A stack of two layers of electrons and holes

Fermions with the Coulomb interaction fill parallel planes, each with density 1/(πr_s²) and a neutralizing background in that plane, with no tunnelling. In Hartree units, we bound the ground-state energy per particle, ε, for d = 0.6, 2 and 5.

Layer | Height z | Charge | r_s | Flavours | Principal masses
1 | 0 | −1 | 1.5 | 4 | 5, 20
2 | d | 1 | 1.5 | 2 | 1, 2

Bounds on ε are rounded outwards (lower ones down, upper ones up). Gaps and the trial's gain come from the printed numbers.

A layer with ν flavours has kinetic energy at least t = 1/(ν m r_s²), and its Fermi sea has the exchange energy −8/(3π√ν r_s), with m the masses' geometric mean and exchange reduced by the ellipse. From above, each layer is independently a sea, a polarized sea or a crystal (a polarized determinant of Gaussians on a triangular lattice). Let x be its share of the particles.

Layer | Share x | t | Exchange | Best state | Kinetic | Potential
1 | 1/2 | 0.0111 | −0.275 | crystal | 0.0962 | −0.6495
2 | 1/2 | 0.1571 | −0.397 | polarized | 0.3143 | −0.5617
So Σxt = 0.0841 and ε ≤ −0.400.

From below (Onsager, Lieb–Narnhofer), smear each charge of layer i, and its background, over a ball of radius Rᵢ, and let zᵢⱼ be the layers' distances. By Newton's theorem that can only lower repulsion, and leaves attraction alone if Rᵢ + Rⱼ ≤ zᵢⱼ. The smeared energy is positive, once the self-energies 3x/(5R) are added. A sheet's potential is −2πn|z|, so unsmearing the backgrounds costs xᵢ⟨|zᵢⱼ + h − h′| − zᵢⱼ⟩/r_s,j² for each ordered pair of layers, h and h′ being heights in their balls. Within a layer that's 18xR/(35r_s²). For hollow shells 3/5 and 18/35 become 1/2 and 2/3.

d = 0.6 | 1 | 2
R | 0.3 | 0.3
R/r_s | 0.20 | 0.20
self-energy | 1.0000 | 1.0000
own background | 0.0343 | 0.0343
Opposite charges about touch for 1–2 (0.3 + 0.3 ≤ 0.6). No two layers' balls overlap. So ε ≥ 0.0841 − 2.0000 − 0.0686, which certifies −1.985.

d = 2 | 1 | 2
R | 1 | 1
R/r_s | 0.67 | 0.67
self-energy | 0.3000 | 0.3000
own background | 0.1143 | 0.1143
Opposite charges about touch for 1–2 (1 + 1 ≤ 2). No two layers' balls overlap. So ε ≥ 0.0841 − 0.6000 − 0.2286, which certifies −0.745.

d = 5 | 1 | 2
R | 1.62 | 1.62
R/r_s | 1.1 | 1.1
self-energy | 0.1852 | 0.1852
own background | 0.1851 | 0.1851
No two layers' balls overlap. So ε ≥ 0.0841 − 0.3704 − 0.3702, which certifies −0.657.

ε ≥ | d = 0.6 | d = 2 | d = 5
equal shells | −1.672 (R = 0.3) | −0.713 (R = 1) | −0.686 (R = 1.3)
unequal shells | −1.672 | −0.713 | −0.686
unequal balls | −1.985 | −0.745 | −0.657
best gap/0.484, the trial's gain over Σxt | 263% | 65% | 53%